How much frustration a ferromagnet on the maple-leaf lattice with centred hexagons survives, J = (J₁, −1, −1, −0.5)

Spins 1/2 sit on the infinite maple-leaf lattice with centred hexagons. Its 2D cell has seven sites (A1 to A6, B), and A5(0,−1) is A5 shifted by (0,−1) cells. Each cell's 21 bonds form four symmetry classes:
class 1, J₁ > 0: A1–A3, A1–A4, A2–A5(0,−1), A2–A6(0,−1), A3–A4, A5–A6 (making triangles)
class 2, J₂ = −1: A1–A2, A3–A6, A4–A5(1,0) (making dimers)
class 3, J₃ = −1: A1–A5(1,0), A1–A6(0,−1), A2–A3, A2–A4(−1,−1), A3–A5, A4–A6 (making hexagons)
class 4, J₄ = −0.5: A1–B(1,0), A2–B, A3–B, A4–B(1,1), A5–B, A6–B(1,1) (spokes, making six-arm stars)
H = Σ J Sᵢ·Sⱼ counts each bond once, with ħ = 1. Bound J₁*, the largest J₁ at which the fully polarized state is a ground state.

Bounds are rounded outwards (lower ones down, upper ones up). Gaps and percentages come from the printed bounds.

Let p₁, p₂, p₃, p₄ average the singlet projector Π = 1/4 − S·S by class. A cell's energy exceeds the polarized state's by −6J₁p₁ + 3p₂ + 6p₃ + 3p₄. Three spins obey aΠ₁₂ + bΠ₂₃ ≥ Π₁₃/(1/a + 1/b) for a, b > 0, like conductances in series. The path A1–A2–A3 spans a class-1 bond. Sharing each ferromagnetic coupling among that path's symmetry copies gives 1/2 to its one class-2 bond and 1 to its one class-3 bond. So J₁* ≥ 1/(2 + 1) = 1/3.

To test magnons of long wavelength, tilt the spins by small angles proportional to u = 0, 3, 4, 0, 5, 1, 4 on A1, A2, A3, A4, A5, A6, B, growing by −5 and 2 per cell along the axes. A bond's Π is then proportional to (Δu)², and by class Σ(Δu)² is 4 × 4² = 64, 2 × 3² = 18, 4 × 1² = 4 and 4 × 1² = 4. So J₁* ≤ (18 + 4 + 0.5 × 4)/64 = 3/8 = 0.375.

Each of these optimized states lies below the polarized one for J₁ over its entry, by interval arithmetic.
state | J₁* ≤
28 unentangled spins, repeated by (2,0) (0,2), with p₁ = 0.33 | 0.420
one 16-site and one 12-site cluster, repeated by (2,0) (0,2), with p₁ = 0.36 | 0.388
one 16-site and one 12-site cluster joined by five 4-site and one 3-site gate, repeated by (2,0) (0,2), with p₁ = 0.36 | 0.381
A search for compact bound states of two, three or four magnons found none that beats one magnon.

Spread the coefficients of −6J₁p₁ + 3p₂ + 6p₃ + 3p₄ over a cluster to make an operator W, perhaps with added terms whose weights cancel over equivalent places. If W ≥ 0, then summing its symmetry copies shows that no state lies below the polarized one, so J₁* ≥ J₁. Here are six of 50 clusters tried with tuned weights, each the best trade-off of bound and simplicity in its size range, except V, picked as a weaker contrast:
I, a class-2 bond with four of its eight neighbours: A1, A2, A3, A6(0,−1), B, B(1,0)
II, A1 with its six neighbours and one further site: A1, A5(1,0), B(1,0), A4, A6(0,−1), A2, A3, A2(1,1)
III, a class-1 bond with its eight neighbours and one further site: A1, A3, A2, A4, B, A6, A5, A6(0,−1), A5(1,0), B(1,0), A2(1,1)
IV, a class-1 triangle with its nine neighbours: A1, A3, A4, A2, A6, A5(1,0), A5, A6(0,−1), A2(1,1), B, B(1,0), B(1,1)
V, B with its six neighbours and six further sites: B, A2, A3, A5, A1(−1,0), A4(−1,−1), A6(−1,−1), A1, A6, A2(−1,0), A4(−1,0), A5(0,−1), A3(−1,−1)
VI, a class-2 bond with its eight neighbours and four further sites: A1, A2, A3, A6(0,−1), B, B(1,0), A4, A5(0,−1), A5(1,0), A4(−1,−1), A5, A4(0,−1), A6, A3(0,−1)
The table has the best J₁ at which a search by Newton's method certified each, to 0.001, with the number of free weights in brackets.
cluster | sites | equal weights | tuned weights | added pair terms | added four-site terms | gap relative to 0.375 | seconds
I | 6 | 0.346 | 0.346 (1) | none free | none free | 7.7% | 0.3
II | 8 | 0.197 | 0.350 (10) | 0.354 (15) | 0.355 (42) | 5.3% | 1
III | 11 | 0.345 | 0.358 (17) | 0.362 (39) | not run | 3.5% | 18
IV | 12 | 0.357 | 0.358 (4) | 0.362 (6) | not run | 3.5% | 3
V | 13 | 0.346 | none free | none free | not run | 7.7% | 2
VI | 14 | 0.306 | 0.361 (11) | 0.364 (23) | not run | 2.9% | 22

At J₁ = 0.36, number the sites of VI from 1 to 14 and share out these weights evenly:
Π, class 1, total −2.16: −0.75 over 1–3, 2–4; −0.73 over 1–7, 2–8; −0.33 over 3–7, 4–8; −0.35 over 11–13, 12–14
Π, class 2, total 3: 1.01 over 1–2; 0.96 over 3–13, 4–14; 1.03 over 7–9, 8–10
Π, class 3, total 6: 1.8 over 1–4, 2–3; 2.14 over 1–9, 2–10; 0.86 over 3–11, 4–12; 1.2 over 7–13, 8–14
Π, class 4, total 3: 0.77 over 1–6, 2–5; 0.87 over 3–5, 4–6; 0.78 over 5–10, 6–9; 0.58 over 5–11, 6–12
Interval Cholesky factorization proves W ≥ 0.0010 outside the polarized multiplet, where it vanishes, so J₁* ≥ 0.36. The table's 0.361 comes from a separate certificate at that J₁, with the weights tuned to seven decimals.

The best lower bound is the table's entry for VI with added pair terms, whose certificate isn't printed. So 0.364 ≤ J₁* ≤ 0.375. Cluster VI closes 74% of the distance from 1/3 to 0.375. No state tried beats the single magnon's 0.375, but the bounds leave room for one.